Local energies for atoms coupled to cavities on a graph of seven sites and twelve bonds

The bonds ⟨ij⟩ are 1–2, 1–3, 1–4, 2–3, 2–5, 3–4, 3–6, 4–5, 4–7, 5–6, 5–7, 6–7. N bosonic excitations hop by −Σ t(bᵢ†bⱼ + bⱼ†bᵢ). On sites 1, 2, 6 and 7 a two-level atom holds at most one, at energy δ, and elsewhere a cavity holds any number, at energy 0. Enclose the lowest eigenvalue E₀ for
  (a) N = 2; t = 2 on 1–2, 2–3, 2–5, 3–6, 5–6, 6–7 and 1 elsewhere; δ = 2
  (b) N = 2; t = 3 on 1–2, 6–7, 1 on 1–3, 3–4, 4–5, 5–7 and 2 elsewhere; δ = −6

Bounds are rounded outwards (lower ones down, upper ones up). Percentages come from the rounded numbers as printed.

(a) Use the symmetric wavefunction ψ of the N positions, labelled by the sites' occupations. A hop from a site with n bosons then carries a factor n. No off-diagonal element is positive, so by Perron–Frobenius some ground state is nonnegative and has every symmetry. Up to the site permutation (1 7)(2 6)(3 5), the amplitudes (with their weights) are ψ₁ on 1100000 (4), ψ₂ on 1010000 (4), ψ₃ on 1001000 (4), ψ₄ on 1000100 (4), ψ₅ on 1000010 (4), ψ₆ on 1000001 (2), ψ₇ on 0110000 (4), ψ₈ on 0101000 (4), ψ₉ on 0100100 (4), ψ₁₀ on 0100010 (2), ψ₁₁ on 0020000 (2), ψ₁₂ on 0011000 (4), ψ₁₃ on 0010100 (2), ψ₁₄ on 0002000 (1). The weight w counts the configurations that share an amplitude, times N!/Π nᵢ!. H is symmetric for the squared norm Σ wψ², and ⟨H⟩ = Σ wψ(Hψ)/Σ wψ². On the amplitudes, H acts as
  (Hψ)₁ = 4ψ₁ − 2ψ₂ − 2ψ₄ − ψ₇ − ψ₈
  (Hψ)₂ = −2ψ₁ + 2ψ₂ − ψ₃ − 2ψ₅ − 2ψ₇ − ψ₁₁ − ψ₁₂
  (Hψ)₃ = −ψ₂ + 2ψ₃ − ψ₄ − ψ₆ − 2ψ₈ − ψ₁₂ − ψ₁₄
  (Hψ)₄ = −2ψ₁ − ψ₃ + 2ψ₄ − 2ψ₅ − ψ₆ − 2ψ₉ − ψ₁₂ − ψ₁₃
  (Hψ)₅ = −2ψ₂ − 2ψ₄ + 4ψ₅ − 2ψ₆ − ψ₈ − ψ₉ − 2ψ₁₀
  (Hψ)₆ = −2ψ₃ − 2ψ₄ − 4ψ₅ + 4ψ₆
  (Hψ)₇ = −ψ₁ − 2ψ₂ + 2ψ₇ − ψ₈ − 2ψ₁₀ − 2ψ₁₁ − 2ψ₁₃
  (Hψ)₈ = −ψ₁ − 2ψ₃ − ψ₅ − ψ₇ + 2ψ₈ − ψ₉ − 4ψ₁₂
  (Hψ)₉ = −2ψ₄ − ψ₅ − ψ₈ + 2ψ₉ − 2ψ₁₀ − 2ψ₁₁ − 2ψ₁₃
  (Hψ)₁₀ = −4ψ₅ − 4ψ₇ − 4ψ₉ + 4ψ₁₀
  (Hψ)₁₁ = −2ψ₂ − 4ψ₇ − 4ψ₉ − 2ψ₁₂
  (Hψ)₁₂ = −ψ₂ − ψ₃ − ψ₄ − 4ψ₈ − ψ₁₁ − ψ₁₃ − ψ₁₄
  (Hψ)₁₃ = −2ψ₄ − 4ψ₇ − 4ψ₉ − 2ψ₁₂
  (Hψ)₁₄ = −4ψ₃ − 4ψ₁₂
The row sums are −2, −7, −5, −8, −6, −4, −8, −8, −8, −8, −12, −10, −12, −8, so E₀ ≥ −12 (Gershgorin).

For any positive ψ, the lowest level is a weighted average of the entry-by-entry ratios Hψ/ψ, as the overlap of ψ with that nonnegative ground state shows. So the least ratio is a lower bound (Barta), while ⟨H⟩ is an upper bound. ψ = (2, 3, 2, 3, 3, 2, 4, 3, 4, 4, 6, 4, 6, 3) gives Hψ = (−11, −24, −17, −26, −19, −14, −35, −27, −36, −28, −46, −35, −46, −24), with ratios of about −5.5, −8, −8.5, −8.67, −6.33, −7, −8.75, −9, −9, −7, −7.67, −8.75, −7.67, −8. The least gives E₀ ≥ −9, and ⟨H⟩ = (−88 − 288 − 136 − 312 − 228 − 56 − 560 − 324 − 576 − 224 − 552 − 560 − 552 − 72)/(16 + 36 + 16 + 36 + 36 + 8 + 64 + 36 + 64 + 32 + 72 + 64 + 72 + 9) = −4528/561 ≤ −8.0713.

ψ = (5, 9, 7, 10, 8, 6, 13, 11, 13, 11, 18, 14, 19, 10) gives Hψ = (−42, −73, −57, −78, −64, −42, −104, −87, −109, −92, −150, −117, −152, −84), with ratios of about −8.4, −8.11, −8.14, −7.8, −8, −7, −8, −7.91, −8.38, −8.36, −8.33, −8.36, −8, −8.4. The least gives E₀ ≥ −42/5 = −8.4, and ⟨H⟩ = (−840 − 2628 − 1596 − 3120 − 2048 − 504 − 5408 − 3828 − 5668 − 2024 − 5400 − 6552 − 5776 − 840)/(100 + 324 + 196 + 400 + 256 + 72 + 676 + 484 + 676 + 242 + 648 + 784 + 722 + 100) = −5779/710 ≤ −8.1394.

Hence −8.4 ≤ E₀ ≤ −8.1394, a gap of 3.2% of the trial energy's depth below the best unsymmetrized configuration (at 0). Numerically (uncertified) E₀ ≈ −8.1454, so the lower bound has 98% of the slack.

(b) Now
  (Hψ)₁ = −12ψ₁ − 2ψ₂ − 2ψ₄ − ψ₇ − 2ψ₈
  (Hψ)₂ = −2ψ₁ − 6ψ₂ − ψ₃ − 2ψ₅ − 3ψ₇ − ψ₁₁ − 2ψ₁₂
  (Hψ)₃ = −ψ₂ − 6ψ₃ − ψ₄ − 2ψ₆ − 3ψ₈ − ψ₁₂ − 2ψ₁₄
  (Hψ)₄ = −2ψ₁ − ψ₃ − 6ψ₄ − 2ψ₅ − ψ₆ − 3ψ₉ − 2ψ₁₂ − ψ₁₃
  (Hψ)₅ = −2ψ₂ − 2ψ₄ − 12ψ₅ − 3ψ₆ − 2ψ₈ − ψ₉ − 3ψ₁₀
  (Hψ)₆ = −4ψ₃ − 2ψ₄ − 6ψ₅ − 12ψ₆
  (Hψ)₇ = −ψ₁ − 3ψ₂ − 6ψ₇ − ψ₈ − 2ψ₁₀ − 2ψ₁₁ − 2ψ₁₃
  (Hψ)₈ = −2ψ₁ − 3ψ₃ − 2ψ₅ − ψ₇ − 6ψ₈ − ψ₉ − 4ψ₁₂
  (Hψ)₉ = −3ψ₄ − ψ₅ − ψ₈ − 6ψ₉ − 2ψ₁₀ − 2ψ₁₁ − 2ψ₁₃
  (Hψ)₁₀ = −6ψ₅ − 4ψ₇ − 4ψ₉ − 12ψ₁₀
  (Hψ)₁₁ = −2ψ₂ − 4ψ₇ − 4ψ₉ − 2ψ₁₂
  (Hψ)₁₂ = −2ψ₂ − ψ₃ − 2ψ₄ − 4ψ₈ − ψ₁₁ − ψ₁₃ − ψ₁₄
  (Hψ)₁₃ = −2ψ₄ − 4ψ₇ − 4ψ₉ − 2ψ₁₂
  (Hψ)₁₄ = −8ψ₃ − 4ψ₁₂
The row sums are −19, −17, −16, −18, −25, −24, −17, −19, −17, −26, −12, −12, −12, −12, so E₀ ≥ −26.

ψ = (2, 2, 3, 3, 6, 6, 2, 3, 3, 6, 2, 2, 2, 2) gives Hψ = (−42, −43, −50, −58, −127, −126, −43, −56, −56, −128, −28, −31, −30, −32), with ratios of about −21, −21.5, −16.67, −19.33, −21.17, −21, −21.5, −18.67, −18.67, −21.33, −14, −15.5, −15, −16. The least gives E₀ ≥ −43/2 = −21.5, and ⟨H⟩ = (−336 − 344 − 600 − 696 − 3048 − 1512 − 344 − 672 − 672 − 1536 − 112 − 248 − 120 − 64)/(16 + 16 + 36 + 36 + 144 + 72 + 16 + 36 + 36 + 72 + 8 + 16 + 8 + 4) = −2576/129 ≤ −19.9689.

ψ = (6, 6, 6, 8, 19, 18, 6, 7, 8, 20, 4, 4, 4, 4) gives Hψ = (−120, −122, −119, −158, −392, −370, −123, −140, −154, −410, −76, −74, −80, −64), with ratios of about −20, −20.33, −19.83, −19.75, −20.63, −20.56, −20.5, −20, −19.25, −20.5, −19, −18.5, −20, −16. The least gives E₀ ≥ −392/19 ≥ −20.6316, and ⟨H⟩ = (−2880 − 2928 − 2856 − 5056 − 29792 − 13320 − 2952 − 3920 − 4928 − 16400 − 608 − 1184 − 640 − 256)/(144 + 144 + 144 + 256 + 1444 + 648 + 144 + 196 + 256 + 800 + 32 + 64 + 32 + 16) = −731/36 ≤ −20.3055.

Hence −20.6316 ≤ E₀ ≤ −20.3055, a gap of 3.9% of the trial energy's depth below the best unsymmetrized configuration (at −12). Numerically E₀ ≈ −20.3336, so the lower bound has 91% of the slack.